Density-matrix bounds for ZnF⁺ as the orbital space grows

The bond length is set to 1.72 Å. H(M) is the Coulomb Hamiltonian of 6 electrons in the 3 highest filled orbitals of restricted Hartree–Fock/cc-pVDZ and the first M − 3 of their MP2 natural virtual orbitals, with 16 inner orbitals (9 a₁, 1 a₂, 3 b₁, 3 b₂) kept full. This finite model is defined by its integrals in double precision, and its lower bounds say nothing about the continuum.

Orbitals (C2v labels; outer means beyond the valence shells):
1 (a₁): F 2pσ
2 (b₁), 3 (b₂): F 2pπ
4 (a₁): partly outer σ
5 (b₁), 6 (b₂): outer F pπ
7 (a₁): outer F dσ
8 (b₁), 9 (b₂): outer F dπ
10 (a₁), 11 (a₂): outer F dδ
12 (a₁): outer σ
13 (b₁), 14 (b₂): partly outer Zn pπ
15 (a₁): partly outer σ

E(M) is its lowest singlet eigenvalue, in millihartree (mEh) from the Hartree–Fock determinant Φ, at −1876.9781 hartree. How tight are the lower bounds at M = 4, 6, 7, 9, 11, 14 and 15, and does a bound for one space hold in the next?

Energy bounds are rounded outwards (lower ones down, upper ones up), and the tabulated MP2, CCSD and CCSD(T) energies towards E. The gaps and percentages that follow come from the printed numbers, and are rounded up where marked ≤.

⟨H⟩ is linear in the one- and two-electron density matrices (the moments), so its minimum under conditions that every state obeys is a lower bound, here certified in interval arithmetic. The minimizing moments are called the optimum. With annihilators a, occupations n = a†a and their total N, ⟨B†B⟩ ≥ 0 for any linear combination B of monomials aa (D), a†a† (Q) or a†a (G). For aaa (T1) or a†aa (T2), the three-electron terms cancel in ⟨B†B + BB†⟩ ≥ 0. The moments are spin-invariant, and obey the sum rules ⟨X(N − 6)⟩ = ⟨XS_z⟩ = 0 for X = 1 or a†a.

The MP2 occupations of orbitals 4 to 15 are 0.027, 0.020, 0.020, 0.0026, 0.0025, 0.0025, 0.0024, 0.0024, 0.0015, 0.00078, 0.00078, 0.00066. Full CI gives the trial states Ψ, which are numerically exact.
M | determinants | totally symmetric singlet functions | distinct moments | E ≤
4 | C(4,3)² = 16 | 5 | 35 | −17.6318
6 | C(6,3)² = 400 | 55 | 120 | −95.943
7 | C(7,3)² = 1,225 | 142 | 209 | −99.2830
9 | C(9,3)² = 7,056 | 678 | 504 | −118.698
11 | C(11,3)² = 27,225 | 2,345 | 1,039 | −147.007
14 | C(14,3)² = 132,496 | 10,536 | 2,617 | −155.75
15 | C(15,3)² = 207,025 | 16,174 | 3,453 | −158.35

Lower bounds, each with its gap over the correlation energy −E(M) and its seconds (– was not run):
M | DQ | DQG | DQG+T1 | DQG+T1+T2
4 | −17.6319 (≤ 0.00057%, 0.02) | −17.6319 (≤ 0.00057%, 0.03) | −17.6319 (≤ 0.00057%, 0.04) | −17.6319 (≤ 0.00057%, 0.06)
6 | −583 (508%, 0.03) | −97.448 (1.6%, 0.06) | −97.283 (1.4%, 0.1) | −96.177 (0.24%, 0.3)
7 | −590 (494%, 0.03) | −101.66 (2.4%, 0.07) | −101.137 (1.9%, 0.1) | −99.4794 (0.20%, 0.6)
9 | −676 (470%, 0.1) | −125.07 (5.4%, 0.2) | −123.97 (4.4%, 0.5) | −118.939 (0.20%, 3.9)
11 | −793 (439%, 0.6) | −155.02 (5.5%, 1.0) | −153.97 (4.7%, 2.6) | −147.291 (0.19%, 21)
14 | −866 (456%, 7.2) | −165.06 (6.0%, 11) | −164.43 (5.6%, 22) | –
15 | −882 (457%, 16) | −168.01 (6.1%, 20) | – | –
At M = 4 there are only two holes, for which Q is exact.

At M = 6 (moments are uncertified), the DQG optimum violates T1, for example on orbitals 1 [F 2pσ], 2 [F 2pπ], 4 [partly outer σ] and 5 [outer F pπ]. Take B₁ = a₄↑a₂↑a₁↓ and B₂ = a₅↑a₂↓a₂↑ (braces are anticommutators).
rounded mean of | Ψ | DQG
{B₁†, B₁} = n₁↓n₂↑n₄↑ + (1−n₁↓)(1−n₂↑)(1−n₄↑) = 1 − n₁↓ − n₂↑ − n₄↑ + n₁↓n₂↑ + n₁↓n₄↑ + n₂↑n₄↑ | 0.00768 | 0.00802
{B₂†, B₂} = n₂↑n₂↓n₅↑ + (1−n₂↑)(1−n₂↓)(1−n₅↑) | 0.00029 | 0.00009
{B₁†, B₂} = −[n₂↑ + (1−n₂↑)]a†₁↓a†₄↑a₅↑a₂↓ = −a†₁↓a†₄↑a₅↑a₂↓ | −0.00091 | −0.00140
In the last column the cross term's size exceeds the Cauchy–Schwarz limit √(0.00802×0.00009) = 0.00085. For B = B₁ + 4B₂, ⟨B†B + BB†⟩ = 0.00802 + 16×0.00009 − 8×0.00140 = −0.00174, against 0.00504 in Ψ. Alone, this 2×2 block gives E ≥ −97.446, closing 0.1% of the gap.

At M = 6, the DQG optimum violates T2, for example on orbitals 2, 3 [F 2pπ] and 5, 6 [outer F pπ]. Take B₁ = a†₂↓a₃↓a₃↑ and B₂ = a†₅↑a₆↑a₃↑.
rounded mean of | Ψ | DQG
{B₁†, B₁} = (1−n₂↓)n₃↑n₃↓ + n₂↓(1−n₃↑)(1−n₃↓) = n₂↓ − n₂↓n₃↑ − n₂↓n₃↓ + n₃↑n₃↓ | 0.01016 | 0.01070
{B₂†, B₂} = n₃↑(1−n₅↑)n₆↑ + (1−n₃↑)n₅↑(1−n₆↑) | 0.00043 | 0.00001
{B₁†, B₂} = [n₃↑ + (1−n₃↑)]a†₃↓a†₅↑a₆↑a₂↓ = a†₃↓a†₅↑a₆↑a₂↓ | 0.00110 | 0.00142
In the last column the cross term's size exceeds the Cauchy–Schwarz limit √(0.01070×0.00001) = 0.00033. For B = B₁ − 5B₂, ⟨B†B + BB†⟩ = 0.01070 + 25×0.00001 − 10×0.00142 = −0.00325, against 0.00991 in Ψ. Alone, this 2×2 block gives E ≥ −97.441, closing 0.5% of the gap.

At M = 7, the DQG optimum violates T1, for example on orbitals 2, 3 [F 2pπ] and 6 [outer F pπ]. For B = a₆↑a₃↑a₂↑, {B†, B} = n₂↑n₃↑n₆↑ + (1−n₂↑)(1−n₃↑)(1−n₆↑) = 1 − n₂↑ − n₃↑ − n₆↑ + n₂↑n₃↑ + n₂↑n₆↑ + n₃↑n₆↑ has the mean 0.0002 in Ψ, but −0.0004 in that optimum. Alone, this inequality gives E ≥ −101.62, closing 1.7% of the gap.

At M = 7, the DQG optimum violates T2, for example on orbitals 1 [F 2pσ], 2 [F 2pπ] and 4 [partly outer σ]. Take B₁ = a†₁↓a₄↑a₂↑ and B₂ = a†₂↓a₄↑a₁↑.
rounded mean of | Ψ | DQG
{B₁†, B₁} = (1−n₁↓)n₂↑n₄↑ + n₁↓(1−n₂↑)(1−n₄↑) = n₁↓ − n₁↓n₂↑ − n₁↓n₄↑ + n₂↑n₄↑ | 0.01201 | 0.01268
{B₂†, B₂} = n₁↑(1−n₂↓)n₄↑ + (1−n₁↑)n₂↓(1−n₄↑) | 0.00075 | −0.00008
{B₁†, B₂} = −[n₄↑ + (1−n₄↑)]a†₂↑a†₂↓a₁↓a₁↑ = −a†₂↑a†₂↓a₁↓a₁↑ | −0.00155 | −0.00177
The last column's −0.00008 for B₂ is already impossible, and the cross term makes it worse. For B = B₁ + 5B₂, ⟨B†B + BB†⟩ = 0.01268 − 25×0.00008 − 10×0.00177 = −0.00702, against 0.01526 in Ψ. Alone, this 2×2 block gains next to nothing.

The best bounds enclose the fall in E at each step. The last two columns name the first trial state that lies below the smaller space's lower bound.
step | at least | at most | undercuts DQG | undercuts DQ
4 → 6 | −17.6319 − (−95.943) = 78.3111 | −17.6318 − (−96.177) = 78.5452 | M = 6 | M = 6
6 → 7 | −96.177 − (−99.2830) = 3.106 | −95.943 − (−99.4794) = 3.5364 | M = 7 | none here
7 → 9 | −99.4794 − (−118.698) = 19.2186 | −99.2830 − (−118.939) = 19.656 | M = 9 | none here
9 → 11 | −118.939 − (−147.007) = 28.068 | −118.698 − (−147.291) = 28.593 | M = 11 | none here
11 → 14 | −147.291 − (−155.75) = 8.459 | −147.007 − (−164.43) = 17.423 | M = 14 | none here
14 → 15 | −164.43 − (−158.35) = −6.08, but 0 since the spaces are nested | −155.75 − (−168.01) = 12.26 | none here | none here
So a bound does not carry over: the best one for M = 4, 6, 7, 9 or 11 is provably false in the next space.

Floating-point approximations, and the side of E(M) on which the bounds put them:
M | MP2 | CCSD | CCSD(T)
4 | −12.3 above | −17.6318 undecided | −17.6318 undecided
6 | −97.26 below | −94.82 above | −95.61 above
7 | −100.25 below | −98.12 above | −98.94 above
9 | −119.08 below | −117.38 above | −118.36 above
11 | −147.178 undecided | −145.43 above | −146.66 above
14 | −153.96 above | −152.8 above | −155.32 above
15 | −155.9 above | −154.8 above | −157.92 above
With all 38 virtual orbitals, MP2 gives −157.2.